Spin conditions in density-matrix bounds: FeC⁺, (9e, 9o)

The bond length is set to 1.51 Å. H is the Coulomb Hamiltonian of 9 electrons in the 9 natural orbitals of a CASSCF/cc-pVTZ solution, averaged equally over ²A₁ and ⁴A₂, with 11 inner orbitals (7 a₁, 2 b₁, 2 b₂) kept full. This finite model is defined by its integrals in double precision, and its lower bounds say nothing about the continuum.

Orbitals (C2v labels; main atomic weights):
1 (a₁): σ; Fe 3d 65%, C 2p 30%
2 (b₁), 3 (b₂): π; Fe 3d 68%, C 2p 31%
4 (a₂), 5 (a₁): Fe 3dδ
6 (a₁): σ; C 2p 44%, Fe 4s 35%
7 (b₁), 8 (b₂): π*; C 2p 64%, Fe 3d 31%
9 (a₁): σ*; Fe 4s 46%, C 2p 22%, non-valence 17%

The determinant Φ with occupations |222210000⟩ and unpaired spins up lies at −1299.6394 hartree. E is H's lowest doublet eigenvalue, in millihartree (mEh) from there, and −E will be called the correlation energy. How much does each way of imposing the spin tighten the lower bound, and can the bounds order the doublet and the quartet of this H?

Energy bounds are rounded outwards (lower ones down, upper ones up). The gaps and percentages that follow come from the printed numbers.

⟨H⟩ is linear in the one- and two-electron density matrices (the moments), so its minimum under conditions that every state obeys is a lower bound, here certified in interval arithmetic. The minimizing moments are called the optimum. With annihilators a, occupations n = a†a and their total N, ⟨B†B⟩ ≥ 0 for any linear combination B of monomials aa (D), a†a† (Q) or a†a (G). For aaa (T1) or a†aa (T2), the three-electron terms cancel in ⟨B†B + BB†⟩ ≥ 0. T2′ is ⟨B†B + CC†⟩ ≥ 0, where C is of type a†aa and B adds single annihilators to it.

Full CI (2,224 ²A₁ functions) gives a state Ψ with the leading weights |222210000⟩ 0.753, |212210100⟩ 0.025, |221210010⟩ 0.025, |202210200⟩ 0.025, |220210020⟩ 0.025, |211210110⟩ 0.023 and occupations 1.855, 1.833, 1.833, 1.993, 1.001, 0.092, 0.169, 0.169, 0.057. Another doublet lies only about 5.6 mEh higher, so an optimum may resemble a mixture of states more than Ψ. Ψ proves E ≤ −337.22 and is numerically exact, so a lower bound's gap to that is its own slack. The lowest quartet (⁴A₂, led by |222111000⟩ 0.765, |212111100⟩ 0.030) is at most −314.52 and the lowest sextet (⁶A₂, led by |212111100⟩ 0.408, |221111010⟩ 0.408) is at most −182.7.

With only ⟨X(N − 9)⟩ = 0, for X = 1 or a†a, every spin is admitted. ⟨X(S_z − 1/2)⟩ = 0 admits every S ≥ 1/2. ⟨S²⟩ = 3/4 can also be put on spin-averaged moments. One can also fix ⟨S²⟩ together with any S_z of the doublet. In the top component, S_z = 1/2, which is Ψ's and has 5 ↑ and 4 ↓ electrons, ⟨S₋S₊⟩ = 3/4 − 1/2×3/2 = 0, so ⟨XS₊⟩ = 0 as well.

Lower bounds on E, with gaps over the correlation energy (– was not run):
imposed | moments | DQG | DQG+T1 | DQG+T1+T2′ | seconds | ⟨S²⟩ at DQG
no spin | 498 | −389.2 (15%) | −376.6 (12%) | −345.41 (2.4%) | 0.1/0.4/3.5 | 1.52
S², averaged | 498 | −386.3 (15%) | −375.5 (11%) | −344.35 (2.1%) | 0.1/0.4/3.5 | 0.75
S_z = 1/2 alone | 1,279 | −382.9 (14%) | −369.3 (9.5%) | – | 1.1/2.1 | 1.80
S², S_z = 1/2, S₊ | 1,279 | −375.6 (11%) | −363.8 (7.9%) | −343.01 (1.7%) | 1.0/2.2/20 | 0.75

The top component closes 22% of the averaged DQG gap.

With S_z = 1/2 alone, the DQG optimum breaks ⟨XS₊⟩ = 0 for X = a†₄↓a₄↑.
term of XS₊ | Ψ | that optimum
a†₁↑a†₄↓a₄↑a₁↓ | 0.000 | 0.014
a†₂↑a†₄↓a₄↑a₂↓ | 0.000 | 0.013
a†₃↑a†₄↓a₄↑a₃↓ | 0.000 | 0.013
n₄↓ − n₄↑n₄↓ | 0.002 | 0.126
a†₄↓a†₅↑a₅↓a₄↑ | 0.000 | 0.094
a†₄↓a†₆↑a₆↓a₄↑ | 0.000 | 0.083
a†₄↓a†₇↑a₇↓a₄↑ | −0.001 | −0.005
a†₄↓a†₈↑a₈↓a₄↑ | −0.001 | −0.005
a†₄↓a†₉↑a₉↓a₄↑ | 0.000 | −0.001
sum | 0.000 | 0.332

Even in the top component, the DQG optimum violates T1, for example on orbitals 4, 5 [Fe 3dδ]. For B = a₅↓a₅↑a₄↓ (braces are anticommutators), {B†, B} = n₄↓n₅↑n₅↓ + (1−n₄↓)(1−n₅↑)(1−n₅↓) = 1 − n₄↓ − n₅↑ − n₅↓ + n₄↓n₅↑ + n₄↓n₅↓ + n₅↑n₅↓ has the mean 0.002 in Ψ, but −0.022 in that optimum. Alone, this inequality gives E ≥ −375.3, closing 0.8% of the gap.

There too, the DQG optimum violates T2, for example on orbitals 4, 5 [Fe 3dδ] and 6 [σ]. For B = a†₆↑a₅↓a₄↓, {B†, B} = n₄↓n₅↓(1−n₆↑) + (1−n₄↓)(1−n₅↓)n₆↑ = n₆↑ + n₄↓n₅↓ − n₄↓n₆↑ − n₅↓n₆↑ has the mean 0.025 in Ψ, but −0.024 in that optimum. Alone, this inequality gives E ≥ −375.4, closing 0.5% of the gap.

With averaged moments, the DQG optimum violates T1, for example on orbitals 2, 3 [π], 6 [σ] and 7, 8 [π*]. Take B₁ = a₇↑a₆↑a₂↑ and B₂ = a₈↑a₆↑a₃↑.
rounded mean of | averaged Ψ | DQG
{B₁†, B₁} = n₂↑n₆↑n₇↑ + (1−n₂↑)(1−n₆↑)(1−n₇↑) = 1 − n₂↑ − n₆↑ − n₇↑ + n₂↑n₆↑ + n₂↑n₇↑ + n₆↑n₇↑ | 0.010 | −0.002
{B₂†, B₂} = n₃↑n₆↑n₈↑ + (1−n₃↑)(1−n₆↑)(1−n₈↑) | 0.010 | −0.002
{B₁†, B₂} = [n₆↑ + (1−n₆↑)]a†₂↑a†₇↑a₈↑a₃↑ = a†₂↑a†₇↑a₈↑a₃↑ | 0.002 | 0.006
The last column's −0.002 for B₁ is already impossible, and the cross term makes it worse. For B = B₁ − B₂, ⟨B†B + BB†⟩ = −0.002 − 0.002 − 2×0.006 = −0.016, against 0.016 in the averaged Ψ.

The quartet is bounded with averaged moments and ⟨S²⟩ = 15/4. With the top component's bounds and the two trial energies, that encloses its height above the doublet.
conditions | quartet ≥ | at least | at most
DQG | −376.8 | −376.8 − (−337.22) = −39.58 | −314.52 − (−375.6) = 61.08
DQG+T1 | −352.8 | −352.8 − (−337.22) = −15.58 | −314.52 − (−363.8) = 49.28
DQG+T1+T2′ | −330.81 | −330.81 − (−337.22) = 6.41 | −314.52 − (−343.01) = 28.49
DQG+T1+T2′ proves that the doublet is the lower of the two in these orbitals, and the last rung pins the splitting to a width of 22.08, or 97% of the trial energies' difference.